Moments of a positive wave function for a linear rotor in an axial field

(a) A linear rotor has H = L² + V with V = −10 cos θ, in units of its rotational constant. E₀ is its lowest energy. Enclose E₀ by the method of Handy and Bessis, with no trial state.
(b) As in (a), with V = −10 cos θ − 4 cos²θ.

Bounds are rounded outwards (lower ones down, upper ones up). Gaps and percentages come from the rounded numbers as printed.

(a) The ground state has no node, so work among functions of θ alone. Here ∇²ψ = ψ″ + ψ′ cot θ, with weight sin θ. With c = cos θ ∈ [−1, 1], V = −10c.

The lowest eigenfunction ψ is positive, so μₙ = (cⁿ, ψ) are moments of a positive measure; set μ₀ = 1. Moving H onto the test function gives Eμₙ = (Hcⁿ, ψ), which fixes each next moment.

Eμ₀ = −10μ₁ gives μ₁ = −E/10. As 1 − c ≥ 0, μ₀ − μ₁ ≥ 0, that is E ≥ −10. As c + 1 ≥ 0, μ₀ + μ₁ ≥ 0, that is E ≤ 10.

Eμ₁ = 2μ₁ − 10μ₂ gives μ₂ = (E² − 2E)/100. As (c + 1)(1 − c) ≥ 0, μ₀ − μ₂ ≥ 0, that is −E² + 2E + 100 ≥ 0. Its real zeros are near −9.050 and 11.0. It is negative on [−10, −9.1], so E₀ > −9.1. By Cauchy–Schwarz, μ₀μ₂ − μ₁² ≥ 0, that is E ≤ 0.

Eμ₂ = −2μ₀ + 6μ₂ − 10μ₃ gives μ₃ = (−E³ + 8E² − 12E − 200)/1000. By Cauchy–Schwarz with weight 1 − c, (μ₀ − μ₁)(μ₂ − μ₃) − (μ₁ − μ₂)² ≥ 0, that is −E³ − 13E² + 30E + 500 ≥ 0. Its real zeros are near −12.0, −6.9389 and 5.98. It is negative on [−9.1, −6.94], so E₀ > −6.94. By Cauchy–Schwarz with weight 1 + c, (μ₀ + μ₁)(μ₂ + μ₃) − (μ₁ + μ₂)² ≥ 0, that is −E³ + 17E² − 30E − 500 ≥ 0. Its real zero is near −4.200. It is negative on [−4.2, 0], so E₀ < −4.2.

Eμ₃ = −6μ₁ + 12μ₃ − 10μ₄ gives μ₄ = (E⁴ − 20E³ + 108E² + 656E − 2400)/10000. By Cauchy–Schwarz with weight 1 − c², (μ₀ − μ₂)(μ₂ − μ₄) − (μ₁ − μ₃)² ≥ 0, that is −3E⁵ + 30E⁴ + 516E³ − 4728E² − 22800E + 100000 ≥ 0. Its real zeros are near −10.9, −6.3896 and 3.13. It is negative on [−6.94, −6.39], so E₀ > −6.39. By Cauchy–Schwarz with weight c², μ₂μ₄ − μ₃² ≥ 0, that is −3E⁵ + 30E⁴ + 116E³ − 328E² − 20000 ≥ 0. Its real zeros are near −5.8011, 5.37 and 12.1. It is negative on [−5.8, −4.2], so E₀ < −5.8.

Eμ₄ = −12μ₂ + 20μ₄ − 10μ₅ gives μ₅ = (−E⁵ + 40E⁴ − 508E³ + 304E² + 17920E − 48000)/100000.

Eμ₅ = −20μ₃ + 30μ₅ − 10μ₆ gives μ₆ = (E⁶ − 70E⁵ + 1708E⁴ − 13544E³ − 24800E² + 609600E − 1040000)/1000000. As (c + 1)³(1 − c)³ ≥ 0, μ₀ − 3μ₂ + 3μ₄ − μ₆ ≥ 0, that is −E⁶ + 70E⁵ − 1408E⁴ + 7544E³ + 27200E² − 352800E + 1320000 ≥ 0. Its real zeros are near −6.1887, 9.91, 19.9 and 39.5. It is negative on [−6.39, −6.19], so E₀ > −6.19.

So −6.19 ≤ E₀ ≤ −5.80, a gap of 9.8% of the zero-point energy (3.96). Numerically (uncertified) E₀ ≈ −6.045. On the same scale the lower bounds −10.00, −9.10, −6.94, −6.39 and −6.19 miss it by 100%, 77%, 23%, 8.7% and 3.7%, and the upper bounds 10.00, 0.00, −4.20 and −5.80 by 405%, 153%, 47% and 6.2%.

(b) With c = cos θ ∈ [−1, 1], V = −4c² − 10c.

The lowest eigenfunction ψ is positive, so μₙ = (cⁿ e^(2c), ψ) are moments of a positive measure; set μ₀ = 1. Moving H onto the test function gives Eμₙ = (H(cⁿ e^(2c)), ψ), which fixes each next moment.

Eμ₀ = −4μ₀ − 6μ₁ gives μ₁ = (−E − 4)/6. As 1 − c ≥ 0, μ₀ − μ₁ ≥ 0, that is E ≥ −10. As c + 1 ≥ 0, μ₀ + μ₁ ≥ 0, that is E ≤ 2.

Eμ₁ = −4μ₀ − 2μ₁ − 2μ₂ gives μ₂ = (E² + 6E − 16)/12. As (c + 1)(1 − c) ≥ 0, μ₀ − μ₂ ≥ 0, that is −E² − 6E + 28 ≥ 0. Its real zeros are near −9.0828 and 3.08. It is negative on [−10, −9.09], so E₀ > −9.09. By Cauchy–Schwarz, μ₀μ₂ − μ₁² ≥ 0, that is E² + 5E − 32 ≥ 0. Its real zeros are near −8.68466 and 3.68. It is negative on [−8.684, 2], so E₀ < −8.684.

Eμ₂ = −2μ₀ − 8μ₁ + 2μ₂ + 2μ₃ gives μ₃ = (E³ + 4E² − 44E − 8)/24. By Cauchy–Schwarz with weight 1 + c, (μ₀ + μ₁)(μ₂ + μ₃) − (μ₁ + μ₂)² ≥ 0, that is −E⁴ − 6E³ + 38E² + 84E − 328 ≥ 0. Its real zeros are near −8.75566, −3.71, 2.64 and 3.82. It is negative on [−9.09, −8.756], so E₀ > −8.756. By Cauchy–Schwarz with weight 1 − c, (μ₀ − μ₁)(μ₂ − μ₃) − (μ₁ − μ₂)² ≥ 0, that is −E⁴ − 14E³ − 6E² + 332E − 152 ≥ 0. Its real zeros are near −9.61, −8.742826, 0.466 and 3.88. It is negative on [−8.7428, −8.684], so E₀ < −8.7428.

Eμ₃ = −6μ₁ − 12μ₂ + 8μ₃ + 6μ₄ gives μ₄ = (E⁴ − 4E³ − 52E² + 464E − 416)/144. By Cauchy–Schwarz with weight 1 − c², (μ₀ − μ₂)(μ₂ − μ₄) − (μ₁ − μ₃)² ≥ 0, that is −E⁶ − 11E⁵ + 38E⁴ + 516E³ − 536E² − 5200E + 3040 ≥ 0. Its real zeros are near −8.746169, −7.98, −3.86, 0.570, 3.79 and 5.22. It is negative on [−8.756, −8.7462], so E₀ > −8.7462. By Cauchy–Schwarz with weight c², μ₂μ₄ − μ₃² ≥ 0, that is −E⁶ − 11E⁵ + 62E⁴ + 660E³ − 1208E² − 6016E + 3232 ≥ 0. Its real zeros are near −10.1, −8.744809, −2.95, 0.501, 3.77 and 6.55. It is negative on [−8.7448, −8.7428], so E₀ < −8.7448.

So −8.74620 ≤ E₀ ≤ −8.74480, a gap of 0.027% of the zero-point energy (5.25). Numerically (uncertified) E₀ ≈ −8.745253. On the same scale the lower bounds −10.00000, −9.09000, −8.75600 and −8.74620 miss it by 24%, 6.6%, 0.20% and 0.018%, and the upper bounds 2.00000, −8.68400, −8.74280 and −8.74480 by 205%, 1.2%, 0.047% and 0.0086%.